Bound states of a waveguide junction with four leads

· · · · · · A ·
← B C · · D E F
· G H I J K · L
← M · ↓ · ↓ · ·

A to M are unit squares. Each arrow continues its row or column to infinity. With hard walls, bound the eigenvalues λₙ of −∇² below the continuum.

Bounds are rounded outwards (lower ones down, upper ones up). Gaps and binding energies come from the printed numbers.

The leads are 1 wide, so the continuum's edge is π² = 9.869604. Cutting off the leads and separating these pieces, with Neumann conditions on all sides that aren't entirely wall, can only lower any level that lies below the edge:

piece | size | hard on | levels/π²
A | 1×1 | left, right, top | too high: 1 + (1/2)² = 5/4
BGM | 1×3 | bottom, top | 0 + (1/3)² = 1/9; 0 + (2/3)² = 4/9; too high: 0 + 1 = 1
CH | 1×2 | bottom, top | 0 + (1/2)² = 1/4; too high: 0 + 1 = 1
DEF | 3×1 | left, right | (1/3)² + 0 = 1/9; (2/3)² + 0 = 4/9; too high: 1 + 0 = 1
I | 1×1 | top | 0 + (1/2)² = 1/4; too high: 1 + (1/2)² = 5/4
J | 1×1 | bottom, top | too high: 0 + 1 = 1
K | 1×1 | right | (1/2)² + 0 = 1/4; too high: (1/2)² + 1 = 5/4
L | 1×1 | left, right, bottom | too high: 1 + (1/2)² = 5/4

With seven values below 1, at most seven levels lie there. Hard walls around BCGH (2×2, with 1/2) prove at least one.

Cut each lead off. A hard wall at the cut raises the levels. A Robin wall with the coefficient κ = √(t − ε), where t is that lead's threshold, can only lower any level that lies below the energy ε. With ε at the edge, finite elements (Lehmann–Goerisch from below, Ritz from above) bracket the count:

lead kept, in widths | Robin levels ≥ | hard levels ≤ | count | time
0 | 4.009, 6.371, 6.859, 7.812, 8.075, 9.264, 10.56 | 4.490, 7.404, 9.059, 9.908 | 3 to 6 | 0.5 s
1/2 | 4.255, 7.118, 7.541, 8.116, 8.723, 9.548, 10.53 | 4.293, 7.260, 8.054, 8.550, 9.423, 10.45 | 5 to 6 | 0.7 s
3/2 | 4.273, 7.193, 7.750, 8.262, 8.940, 9.652, 10.38 | 4.275, 7.200, 7.779, 8.297, 9.037, 9.913 | 5 to 6 | 0.9 s

Putting ε at each level gives the lower bounds below, and trial tails that decay at the rate κ give the upper ones. Binding is the edge minus the upper bound.

n | κ | lower | upper | binding/edge | gap/binding
1 | 2.365 | 4.27414 | 4.27417 | 56.7% | 0.00054%
2 | 1.634 | 7.19633 | 7.19654 | 27.1% | 0.0079%
3 | 1.45 | 7.76419 | 7.76451 | 21.3% | 0.015%
4 | 1.26 | 8.27863 | 8.27931 | 16.1% | 0.043%
5 | 0.9406 | 8.98406 | 8.98454 | 8.97% | 0.054%
6 | 0.377 | 9.72724 | 9.72736 | 1.44% | 0.084%

So exactly six levels lie below the edge, and the hard walls miss one. The maps give the trial probabilities in percent (uncertified), with the sign of ψ, or ± where both signs matter.

n = 1, with 1% in the leads:
 ·  ·  ·  ·  · <1  ·
24 20  ·  · <1 <1 <1
27 26  1 <1 <1  · <1
 1  ·  ·  ·  ·  ·  ·

n = 2, with 3% in the leads:
  ·   ·   ·   ·   ·  +5   ·
 <1  <1   ·   · +20 +30  +7
 <1  <1  +3  +6 +25   ·  +1
 <1   ·   ·   ·   ·   ·   ·

n = 3, with 13% in the leads:
  ·   ·   ·   ·   ·  −2   ·
 −4  ±1   ·   ·  −1 −11  −4
 −2  +9 +42  +8  +2   ·  −1
 <1   ·   ·   ·   ·   ·   ·

n = 4, with 11% in the leads:
  ·   ·   ·   ·   ·  −4   ·
 +2  <1   ·   ·  +3 −16 −10
 +1  −4  −9  +6 +32   ·  −2
 <1   ·   ·   ·   ·   ·   ·

n = 5, with 22% in the leads:
  ·   ·   ·   ·   ·  <1   ·
 −8  −6   ·   ·  <1  <1  <1
+21  ±2  <1  <1  <1   ·  <1
+41   ·   ·   ·   ·   ·   ·

n = 6, with 50% in the leads:
  ·   ·   ·   ·   ·  <1   ·
+20  −5   ·   ·  <1  <1  <1
 ±2 −13  +6  +2  −1   ·  <1
 +1   ·   ·   ·   ·   ·   ·